Enclosing the natural occupation numbers of NH₂CHCHCHCHCHO

C₅H₇NO is the planar all-trans zigzag NH₂–CH–CH–CH–CH–CH–O, numbered 1 to 7 in that order. Its chain bonds lie in the yz plane at ±30° to +y, with the even atoms towards +z, and all its angles are 120°. It has N1–C2 = 1.36, C2–C3 = 1.37, C3–C4 = 1.44, C4–C5 = 1.37, C5–C6 = 1.46, C6–O7 = 1.22, N–H = 1.01 and C–H = 1.09 Å. Ĥ is the Coulomb Hamiltonian of 8 π electrons (44 more are frozen) in 7 orbitals: π₁² π₂² π₃² π₄² of Hartree–Fock (RHF) in cc-pVDZ, and the 3 virtual π combinations closest to the STO-3G space. Its rounded integrals define a finite-basis problem, not the continuum one. Energies are in mEh, with totals counted from E(RHF) = −322.706 Eh. The Fock levels are π₁ −530 (49% on N1), π₂ −507 (46% on O7), π₃ −411 (32% on C4), π₄ −279, π₅ 169 (28% on C4), π₆ 308 (29% on C6) and π₇ 408 (27% each on C4 and C5). Percentages are uncertified weights of orbitals on atoms and, below, of vectors in excitations i → a of the RHF determinant (only the largest are listed).

ψ is the lowest of 490 ¹A′ states (in Cs), and n₁ ≥ … ≥ n₇ are the eigenvalues of its spin-summed one-electron density matrix. Given sharp floors L under its energy and β under the next level, bound them from the energies E and occupations of trial states φ: Ritz vectors in the Hartree–Fock determinant's Krylov spaces. Bounds are rounded outwards. Widths are taken from the printed bounds; other table entries, intermediate steps and diagnostics use unrounded values.

As an exception, sums of occupations come from their rounded bounds. The margin (±) from Weyl's inequality is rounded up.

The second ¹A′ level (84% π₄ → π₅), rounded down, is β = 211. A verified Cholesky factorization of Ĥ − β plus a rank-one term proves that only ψ lies below it (this step needs the whole matrix, and is not timed below). A converged Temple bound gives L ≈ −71.0784. By Eckart, the angle between φ and ψ has sin²θ ≤ (E − L)/(β − L). Half of any orbital's occupation is a probability, sin²α, and no measurement separates two states by more than their angle, so α moves by at most θ. By min–max this holds for each n_k.

Krylov 4 lies 1.1692 above L, so θ ≤ arcsin √(1.1692/282.078) ≈ 0.06443. Its n₅ = 0.0827 has α = 0.2048, so ψ's lies between 2 sin²(0.2048 − θ) and 2 sin²(0.2048 + θ), in [0.039, 0.142]. Its n₄ = 1.9233 has α = 1.3736, so ψ's lies between 2 sin²(1.3736 − θ) and 2 sin²(1.3736 + θ), in [1.866, 1.965]. Weyl's inequality with the trace distance gives only n₅ = 0.0827 ± 0.129, which does not even prove it positive. The last column divides by the uncertified true n₅ = 0.0905.
φ | dimension | ms to find φ | E − L | θ ≤ | true θ (uncertified) | n₄ of φ | of ψ | n₅ of φ | of ψ | width/n₅
RHF | 1 | <0.1 | 71.1 | 0.526 | 0.32 | 2 | [1.496, 2] | 0 | [0, 0.504] | 5.6
Krylov 2 | 2 | 0.5 | 9.80 | 0.188 | 0.14 | 1.9501 | [1.769, 2] | 0.0530 | [0, 0.237] | 2.6
Krylov 4 | 4 | 0.7 | 1.17 | 0.0645 | 0.054 | 1.9233 | [1.866, 1.965] | 0.0827 | [0.039, 0.142] | 1.1
Krylov 6 | 6 | 1 | 0.175 | 0.0250 | 0.019 | 1.9152 | [1.893, 1.935] | 0.0898 | [0.070, 0.112] | 0.46
Krylov 8 | 8 | 1 | 0.0177 | 0.00793 | 0.0053 | 1.9149 | [1.908, 1.922] | 0.0905 | [0.084, 0.098] | 0.15
Krylov 12 | 12 | 2 | 0.000209 | 0.000861 | 0.00061 | 1.9149 | [1.9142, 1.9156] | 0.0906 | [0.0898, 0.0914] | 0.018

With Krylov 12's θ ≤ 0.000861:
occupation | φ's natural orbital | in φ | α | in ψ
n₁ | 66% π₁ | 1.99704 | 1.53232 | [1.99690, 1.99718]
n₂ | 47% π₃ | 1.95707 | 1.42377 | [1.9565, 1.9576]
n₃ | 70% π₂ | 1.94365 | 1.40214 | [1.9430, 1.9443]
n₄ | 71% π₄ | 1.91490 | 1.36303 | [1.9142, 1.9156]
n₅ | 99% π₅ | 0.09061 | 0.21449 | [0.0898, 0.0914]
n₆ | 98% π₆ | 0.05572 | 0.16770 | [0.0551, 0.0563]
n₇ | 98% π₇ | 0.04101 | 0.14369 | [0.04052, 0.04150]

The weak occupations, from n₅ on, add up to [0.1854, 0.1892], while 8 less the others gives [0.1853, 0.1894]. Between 0.02 and 1.98, a common rule for choosing active orbitals, lie n₂ to n₇, and provably no others. Lowering L by 0.1 would widen n₅ to [0.075, 0.107], by 1 to [0.047, 0.147] and by 10 to [0.001, 0.305].

Varying N1–C2, with new orbitals, Krylov 12 gives:
N1–C2 | E − L | β − L | θ ≤ | n₄ of φ | of ψ | n₅ of φ | of ψ
1.20 Å | 0.000347 | 268 | 0.00114 | 1.9262 (π₄) | [1.9253, 1.9271] | 0.0780 (π₅) | [0.0771, 0.0789]
1.36 Å | 0.000209 | 282 | 0.000861 | 1.9149 (π₄) | [1.9142, 1.9156] | 0.0906 (π₅) | [0.0898, 0.0914]
1.50 Å | 0.000127 | 293 | 0.000659 | 1.9065 (π₄) | [1.9059, 1.9071] | 0.1002 (π₅) | [0.0996, 0.1009]
1.60 Å | 0.000104 | 293 | 0.000595 | 1.9021 (π₄) | [1.9016, 1.9027] | 0.1054 (π₅) | [0.1048, 0.1060]

So n₅ rises at each step from 1.20 Å to 1.60 Å.